Ground-state phase diagram of the Ising model on the star lattice

The infinite star lattice has sites (0,−5), (−5,0), (5,0), (3,1), (1,3), (0,5), repeated with periods (4,4) and (−4,8), with metric R² = x² + xy + y². Each site has a spin σ = ±1, and H = Σ J σᵢσⱼ, counting each pair once, with couplings labelled by symmetry class.

class | R² | example | pairs per site
1 | 3 | (5,0) to (3,1) | 1
2 | 4 | (3,1) to (1,3) | 1/2
4 | 25 | (5,0) to (0,5) | 1
7 | 39 | (−4,1) to (1,3) | 2

Bound the ground-state energy per site, E₀, for all real J₁, J₂, J₄ and J₇.

With spatial averages C = ⟨σᵢσⱼ⟩, the energy per site is E = J₁C₁ + (1/2)J₂C₂ + J₄C₄ + 2J₇C₇. An inequality that holds in every state of a small cluster can be averaged over all the cluster's symmetry images. That makes it a linear constraint on these moments in any configuration, periodic or not. Below, a, b, c, … are the values on a cluster's sites, in order, and brackets give the classes of their pairs.

On the triangle a (3,1), b (−4,3), c (1,3) [ac in class 2; bc in 4; ab in 7], ⟨(a+b−c)²⟩ = 3 − 2C₂ − 2C₄ + 2C₇ ≥ 1, as the sum is odd, so L₁ = 1 − C₂ − C₄ + C₇ ≥ 0.
On the sites of L₁, (b+c−a)² ≥ 1 gives L₂ = 1 − C₂ + C₄ − C₇ ≥ 0.
On the equilateral triangle a (3,−4), b (−4,1), c (1,3) [all pairs in class 7], (a+b+c)² ≥ 1 gives L₃ = 1 + 3C₇ ≥ 0.
On the sites of L₁, (a−b+c)² ≥ 1 gives L₄ = 1 + C₂ − C₄ − C₇ ≥ 0.
On the sites of L₁, (a+b+c)² ≥ 1 gives L₅ = 1 + C₂ + C₄ + C₇ ≥ 0.
On (4,−1), (5,0), (3,1) [all pairs in class 1], (a+b+c)² ≥ 1 gives L₆ = 1 + 3C₁ ≥ 0.
On a (1,3), b (0,5), c (5,0), d (3,1) [ab, cd in 1; da in 2; bc in 4], one of a = b, b ≠ c, c = d, d = a must fail. Their failure rates obey 2(1 − C₁)/2 + (1 + C₄)/2 + (1 − C₂)/2 ≥ 1, or L₇ = 2 − 2C₁ − C₂ + C₄ ≥ 0.
On the sites of L₇, one of a = b, b = c, c = d, d ≠ a must fail. Their failure rates obey 2(1 − C₁)/2 + (1 − C₄)/2 + (1 + C₂)/2 ≥ 1, or L₈ = 2 − 2C₁ + C₂ − C₄ ≥ 0.

These enclose a polytope with 14 vertices. As E is linear, its least value at a vertex bounds E₀ from below.

vertex | k with Lₖ = 0 | C₁ | C₂ | C₄ | C₇ | E
I | 1, 2, 4, 7, 8 | 1 | 1 | 1 | 1 | (2J₁ + J₂ + 2J₄ + 4J₇)/2
II | 2, 4, 5, 7, 8 | 1 | −1 | −1 | 1 | (2J₁ − J₂ − 2J₄ + 4J₇)/2
III | 1, 2, 3, 6 | −1/3 | 1 | −1/3 | −1/3 | (3J₂ − 2J₁ − 2J₄ − 4J₇)/6
IV | 3, 4, 5, 6 | −1/3 | −1 | 1/3 | −1/3 | (2J₄ − 2J₁ − 3J₂ − 4J₇)/6
V | 1, 3, 7, 8 | 1 | 1/3 | 1/3 | −1/3 | (6J₁ + J₂ + 2J₄ − 4J₇)/6
VI | 3, 5, 7, 8 | 1 | −1/3 | −1/3 | −1/3 | (6J₁ − J₂ − 2J₄ − 4J₇)/6
VII | 1, 2, 3, 7 | 1/3 | 1 | −1/3 | −1/3 | (2J₁ + 3J₂ − 2J₄ − 4J₇)/6
VIII | 3, 4, 5, 8 | 1/3 | −1 | 1/3 | −1/3 | (2J₁ − 3J₂ + 2J₄ − 4J₇)/6
IX | 2, 3, 5, 6 | −1/3 | 1/3 | −1 | −1/3 | (J₂ − 2J₁ − 6J₄ − 4J₇)/6
X | 1, 3, 4, 6 | −1/3 | −1/3 | 1 | −1/3 | (6J₄ − 2J₁ − J₂ − 4J₇)/6
XI | 1, 2, 4, 6 | −1/3 | 1 | 1 | 1 | (3J₂ + 6J₄ + 12J₇ − 2J₁)/6
XII | 2, 4, 5, 6 | −1/3 | −1 | −1 | 1 | (12J₇ − 2J₁ − 3J₂ − 6J₄)/6
XIII | 2, 3, 5, 7 | 1/3 | 1/3 | −1 | −1/3 | (2J₁ + J₂ − 6J₄ − 4J₇)/6
XIV | 1, 3, 4, 8 | 1/3 | −1/3 | 1 | −1/3 | (2J₁ − J₂ + 6J₄ − 4J₇)/6

Periodic structures realize these:
I: σ = +1 everywhere.
II: σ = −1 only where x − y ≡ 1 mod 3 (6-site cell).
III: σ = +1 only where y ≡ 0 mod 2 (6-site cell).
IV: σ = −1 only where 2x + y ≡ 1, 2 mod 6 (6-site cell).
V: σ = −1 only where x − y ≡ 1, 3, 6 mod 8 (12-site cell).
VI: σ = −1 only where x + y ≡ 0, 1, 7 mod 8 (12-site cell).
VII: σ = −1 only where 3x − y ≡ 0, 1, 3 mod 8 (12-site cell).
VIII: σ = −1 only where x − y ≡ 1, 6, 7 mod 8 (12-site cell).
IX: σ = −1 only where x − y ≡ 1, 2, 3 mod 8 (12-site cell).
X: σ = −1 only where x + y ≡ 0, 3, 5 mod 8 (12-site cell).
XI: σ = −1 only where x ≡ 0, 5, 7 mod 12 (18-site cell).
XII: σ = −1 only at (3,−4), (−1,−3), (4,−1), (7,0), (−4,1), (1,3), (−3,4), (0,5), (5,7), with periods (12,0), (0,12) (18-site cell).
XIII: σ = −1 only where x − y ≡ 2, 5, 17, 19, 31, 34, 38, 46 mod 48 (24-site cell).
XIV: σ = −1 only where x − y ≡ 2, 5, 7, 10, 17, 22, 38, 43 mod 48 (24-site cell).

As all 14 are realized, the bound is always exact. A realized vertex is a ground state wherever no adjacent vertex (in brackets) is lower, for example:
XII: J₁ ≥ 0 (II), J₄ ≥ 2J₇ (IV), J₂ ≥ 4J₇ (IX), J₂ + 2J₄ ≥ 0 (XI).
XIII: J₁ + 4J₇ ≥ J₂ (II), 2J₁ + 2J₄ ≥ J₂ (VI), J₂ + 2J₄ ≥ 0 (VII), J₁ ≤ 0 (IX).
XIV: J₁ + J₂ + 4J₇ ≥ 0 (I), 2J₁ + J₂ ≥ 2J₄ (V), J₂ + 2J₄ ≤ 0 (VIII), J₁ ≤ 0 (X).

The last table starts from the box in which each moment has its own range, and admits the Lₖ by cluster size. It counts the region's vertices and those that a structure realizes. The searches whose results were kept took 0.5 s.

inequalities | vertices | realized | relative volume
none | 16 | 2 | 7.15
up to 3 sites | 12 | 8 | 1.18
up to 4 sites | 14 | 14 | 1.00